An electron in a fourfold-symmetric island with 13 facets

In nm, the crystal is cut out by z ≥ 0, x ≤ 2, x + y ≤ 3 and x + y + 3z ≤ 9, with their images under x → −x, y → −y and x ↔ y. Bound the lowest eigenvalue λ of the continuum −∇² with hard walls, and the confinement energy 38.1λ/m meV for an effective mass of m = 0.067 electron masses.

Bounds are rounded outwards (lower ones down, upper ones up). Gaps, percentages and energies in meV come from the printed bounds.

facet | copies | corners | area | distance from (0, 0, 3/2) | copies×area/distance
z = 0 | 1 | (−2, −1, 0), (−1, −2, 0), (1, −2, 0), (2, −1, 0), (2, 1, 0), (1, 2, 0), (−1, 2, 0), (−2, 1, 0) | 14 | 3/2 | 28/3
x = 2 | 4 | (2, −1, 0), (2, 1, 0), (2, 1, 2), (2, 0, 7/3), (2, −1, 2) | 13/3 | 2 | 26/3
x + y = 3 | 4 | (2, 1, 0), (1, 2, 0), (1, 2, 2), (2, 1, 2) | 2√2 | 3√2/2 | 16/3
x + y + 3z = 9 | 4 | (0, 0, 3), (2, 0, 7/3), (2, 1, 2), (1, 2, 2), (0, 2, 7/3) | 7√11/6 | 9√11/22 | 308/27

The volume is 7 + 104/9 + 8 + 7 = 302/9, and a ball of that volume has a lower level (Faber–Krahn), so λ ≥ 2.465. A trial state that is constant on scaled copies of the surface gives λ ≤ π²Σ(area/distance)/(3×volume) ≈ π²×34.741/(3×33.556), at most 3.407.

The section at height z has the area S = 14 for 0 ≤ z ≤ 2, −34 + 60z − 18z² for 2 ≤ z ≤ 7/3 and 162 − 108z + 18z² for 7/3 ≤ z ≤ 3. By Faber–Krahn in the plane it costs at least V = (2.4048255…)²π/S, so the lowest level of −f″ + Vf is a lower bound. With each slab's least V, integrate −f″ + Vf = 2.51f downwards from f(3) = 0:

down to z | largest S | V ≥ | −f′/f
2.8 | 0.7200 | 25.2 | 6.43
2.6 | 2.880 | 6.30 | 3.21
2.4 | 6.480 | 2.80 | 1.99
2.2 | 10.88 | 1.66 | 1.30
2 | 14.00 | 1.29 | 0.831
1.8 | 14.00 | 1.29 | 0.499
1.6 | 14.00 | 1.29 | 0.228
1.4 | 14.00 | 1.29 | −0.019
1.2 | 14.00 | 1.29 | −0.269
1 | 14.00 | 1.29 | −0.546
0.8 | 14.00 | 1.29 | −0.894
0.6 | 14.00 | 1.29 | −1.40
0.4 | 14.00 | 1.29 | −2.29
0.2 | 14.00 | 1.29 | −4.77
0 | 14.00 | 1.29 | −161

With no node, λ ≥ 2.51. Among states even under x → −x and y → −y, Liu's Crouzeix–Raviart bound (12074 faces) puts the first two levels above 2.61 and 5.87. Given the second, Lehmann–Goerisch turns each Ritz upper bound into a lower one, here with polynomials on 64 tetrahedra:

degree | functions | lower | upper | gap/upper | time
2 | 78 | 2.76 | 2.92 | 5.5% | 10 ms
3 | 271 | 2.8294 | 2.8329 | 0.12% | 30 ms
4 | 652 | 2.83091 | 2.83152 | 0.022% | 70 ms
6 | 2234 | 2.831209 | 2.831289 | 0.0028% | 0.4 s

With 2.831209 ≤ λ ≤ 2.831289, the energy is 1609.98 to 1610.04 meV, of which Faber–Krahn proves 87% and the slices 89%. The lowest level that is odd under x → −x lies in [4.9906, 4.9929], by the same method, so it is 1227.9 to 1229.3 meV higher.